Weighted clusters for the spin-1/2 XXZ model on the frustrated bilayer breathing kagome lattice, J = (1, 0.5, 0.5, 0.3, 0.4), Δ = 1.5

Spins 1/2 sit on the infinite frustrated bilayer breathing kagome lattice. Its 2D cell has six sites (A1 to A6), and A4(0,−1) is A4 shifted by (0,−1) cells. Each cell's 27 bonds form five symmetry classes:
class 1, J₁ = 1: A1–A4, A1–A5, A2–A3, A2–A6, A3–A6, A4–A5 (in a layer, making triangles)
class 2, J₂ = 0.5: A1–A4(0,−1), A1–A5(1,−1), A2–A3(0,−1), A2–A6(1,−1), A3–A6(1,0), A4–A5(1,0) (in a layer, making triangles)
class 3, J₃ = 0.5: A1–A2, A3–A4, A5–A6 (rungs, making dimers)
class 4, J₄ = 0.3: A1–A3, A1–A6, A2–A4, A2–A5, A3–A5, A4–A6 (diagonals between the layers, making hexagons)
class 5, J₅ = 0.4: A1–A3(0,−1), A1–A6(1,−1), A2–A4(0,−1), A2–A5(1,−1), A3–A5(1,0), A4–A6(1,0) (diagonals between the layers, making hexagons)
H = Σ J (SˣᵢSˣⱼ + SʸᵢSʸⱼ + Δ SᶻᵢSᶻⱼ) counts each bond once, with Δ = 1.5 and ħ = 1. Bound the ground-state energy per site, e.

Bounds are rounded outwards (lower ones down, upper ones up). Gaps and percentages come from the printed numbers.

Let t₁, t₂, t₃, t₄, t₅ be the means of ⟨SˣSˣ + SʸSʸ⟩ over each class and z₁, z₂, z₃, z₄, z₅ those of ⟨SᶻSᶻ⟩ over each class. Then e = t₁ + 0.5 t₂ + 0.25 t₃ + 0.3 t₄ + 0.4 t₅ + 1.5 z₁ + 0.75 z₂ + 0.375 z₃ + 0.45 z₄ + 0.6 z₅. One bond splits by its total Sᶻ, with levels −0.875, 0.125, 0.375 in class 1; −0.4375, 0.0625, 0.1875 in classes 2 and 3; −0.2625, 0.0375, 0.1125 in class 4; −0.35, 0.05, 0.15 in class 5. Term by term, e ≥ −0.875 − (3/2) × 0.4375 − 0.2625 − 0.35 > −2.1438.

Any state bounds e from above. These repeat a unit along the given cell vectors, perhaps with commuting or disjoint gates on top, so that interval arithmetic can evaluate them on the infinite lattice.
optimized unit | repeated by | e ≤
six unentangled spins | (1,0) (0,1) | −0.2684
six spins with 27 commuting gates exp(−iθSᶻSᶻ), one a bond, in local axes | (1,0) (0,1) | −0.3727
two 12-site clusters | (2,0) (0,2) | −0.3801
two 12-site clusters joined by one 4-site, six 3-site and one 2-site gate | (2,0) (0,2) | −0.3864

For Anderson's cluster bound, spread one cell's total couplings, 6 for t₁, 3 for t₂, 1.5 for t₃, 1.8 for t₄, 2.4 for t₅, 9 for z₁, 4.5 for z₂, 2.25 for z₃, 2.7 for z₄ and 3.6 for z₅, over the matching terms in a cluster, to make an operator W. Averaged over its symmetry copies, ⟨W⟩ = 6e in the ground state, so e ≥ λ/6 for its lowest eigenvalue λ. The weights can be tuned, and other terms added with weights that cancel over equivalent places, since neither changes that average. These are six of 50 clusters tried with tuned weights, each the best trade-off of bound and simplicity in its size range, except V, picked as a weaker contrast:
I, A1 with five of its nine neighbours: A1, A2, A4(0,−1), A5(1,−1), A3, A6
II, A1 with seven of its nine neighbours: A1, A2, A4(0,−1), A5(1,−1), A3(0,−1), A6(1,−1), A4, A5
III, a tetrahedron with two of its ten neighbours and four further sites: A1, A2, A3, A4, A5, A6, A3(−1,0), A4(−1,0), A1(−1,1), A2(−1,1)
IV, a tetrahedron with eight of its 14 neighbours: A1, A3, A5, A6, A2, A4, A3(−1,0), A1(−1,1), A4(−1,0), A2(−1,1), A5(1,0), A6(1,−1)
V, a class-1 triangle with nine of its 15 neighbours: A1, A4, A5, A2, A3, A6, A1(0,1), A4(−1,0), A4(0,−1), A5(1,0), A1(−1,1), A5(1,−1)
VI, a tetrahedron with its ten neighbours: A1, A2, A3(0,−1), A4(0,−1), A5(1,−1), A6(1,−1), A5, A6, A5(0,−1), A6(0,−1), A3, A4, A1(0,−1), A2(0,−1)

The table has certified lower bounds on e, with the number of free weights in brackets. The gap is from a row's best bound to the best trial state's energy, relative to that energy's magnitude, 0.3864.
cluster | sites | bonds by class | equal weights | tuned weights | added pair terms | added four-site terms | gap | seconds
I | 6 | 3+3+1+2+2 | −0.6563 | −0.5973 (4) | none free | none free | 55% | 0.3
II | 8 | 3+6+3+2+6 | −0.5983 | −0.5113 (14) | none free | −0.5089 (74) | 32% | 1
III | 10 | 6+6+5+6+6 | −0.5105 | −0.4654 (12) | none free | not run | 20% | 0.9
IV | 12 | 6+8+5+6+8 | −0.5264 | −0.4652 (28) | −0.4640 (44) | not run | 20% | 9
V | 12 | 6+9+3+6+6 | −0.5338 | −0.5277 (4) | none free | not run | 37% | 0.8
VI | 14 | 12+6+7+12+6 | −0.5252 | −0.4490 (18) | −0.4476 (26) | not run | 16% | 9
On VI, tuned weights close 55% of the gap from −0.5252 and added pair terms 1.0%. The 10 sites of III beat the 12 of V by 0.0623.

Number the sites of V from 1 to 12. Each row's terms share its weight evenly.
for | terms | equal weight | mean in a ground state of that W | tuned weight
t₁ | 1–2, 1–3, 2–3 | 3 | −0.163 | 2.66
t₁ | 4–5, 4–6, 5–6 | 3 | −0.163 | 3.34
t₂ | 1–9, 1–12, 2–7, 2–10, 3–8, 3–11 | 2 | 0.000 | 2.12
t₂ | 7–10, 8–11, 9–12 | 1 | −0.500 | 0.88
t₃ | 1–4, 2–5, 3–6 | 1.5 | −0.317 | 1.5
t₄ | 1–5, 1–6, 2–4, 2–6, 3–4, 3–5 | 1.8 | 0.071 | 1.8
t₅ | 4–9, 4–12, 5–7, 5–10, 6–8, 6–11 | 2.4 | 0.000 | 2.4
z₁ | 1–2, 1–3, 2–3 | 4.5 | −0.082 | 4.19
z₁ | 4–5, 4–6, 5–6 | 4.5 | −0.082 | 4.81
z₂ | 1–9, 1–12, 2–7, 2–10, 3–8, 3–11 | 3 | 0.000 | 2.91
z₂ | 7–10, 8–11, 9–12 | 1.5 | −0.250 | 1.59
z₃ | 1–4, 2–5, 3–6 | 2.25 | −0.164 | 2.25
z₄ | 1–5, 1–6, 2–4, 2–6, 3–4, 3–5 | 2.7 | 0.039 | 2.7
z₅ | 4–9, 4–12, 5–7, 5–10, 6–8, 6–11 | 3.6 | 0.000 | 3.6
Equal weights let t₂ be −0.500 on 7–10 but 0.000 on the equivalent 1–9. Tuning gives these two terms the weights 0.29 and 0.35, and both means become −0.140 in a mixture of the tuned W's lowest states. For total Sᶻ = 0, 1, 2, 3, 4, W's lowest levels are −3.1668, −2.9395, −2.5951, −1.9934, −0.8365, and no other sector goes below the least of them. With these rounded weights, interval Cholesky factorization proves W ≥ −3.1669, so e ≥ −0.5279. The table's −0.5277 comes from a separate certificate, with the weights tuned to seven decimals.

The best lower bound is the table's entry for VI with added pair terms, whose certificate isn't printed. So −0.4476 ≤ e ≤ −0.3864, which is 0.1180 to 0.1792 below the unentangled state's −0.2684.
uncertified mean | optimum of cluster VI | best trial state | difference × coefficient in e
t₁ | −0.1527 | −0.1497 | 0.0030
t₂ | −0.1245 | −0.0537 | 0.0354
t₃ | 0.1144 | −0.1268 | −0.0603
t₄ | −0.0961 | 0.0245 | 0.0362
t₅ | −0.0825 | 0.0061 | 0.0354
z₁ | −0.0793 | −0.0803 | −0.0015
z₂ | −0.0684 | −0.0464 | 0.0165
z₃ | 0.0637 | −0.0098 | −0.0276
z₄ | −0.0544 | −0.0295 | 0.0112
z₅ | −0.0477 | −0.0263 | 0.0128
The last column adds up to 0.0611, which differs from cluster VI's gap of 0.0612 owing to rounding.

Retuning cluster IV, without added terms, at other values of Δ gives these bounds, beside some of its uncertified means:
Δ | e ≥ | z₁ | z₂ | z₃ | z₄ | z₅
0 | −0.2730 | −0.07 | −0.07 | 0.03 | −0.02 | −0.02
0.5 | −0.3331 | −0.08 | −0.07 | 0.04 | −0.03 | −0.03
1 | −0.3978 | −0.08 | −0.08 | 0.04 | −0.03 | −0.03
2 | −0.5342 | −0.08 | −0.08 | 0.05 | −0.04 | −0.04
2.5 | −0.6044 | −0.08 | −0.08 | 0.05 | −0.05 | −0.05
3.5 | −0.7476 | −0.08 | −0.08 | 0.06 | −0.05 | −0.05
Used as a trial state at another Δ, the original ground state has energy e + (z₁ + 0.5 z₂ + 0.25 z₃ + 0.3 z₄ + 0.4 z₅)(Δ − 1.5), which can't be below that row's bound. Since e ≤ −0.3864, Δ = 3.5 gives z₁ + 0.5 z₂ + 0.25 z₃ + 0.3 z₄ + 0.4 z₅ ≥ (−0.7476 + 0.3864)/2 ≥ −0.181 and Δ = 0 gives z₁ + 0.5 z₂ + 0.25 z₃ + 0.3 z₄ + 0.4 z₅ ≤ (−0.2730 + 0.3864)/(−1.5) ≤ −0.075.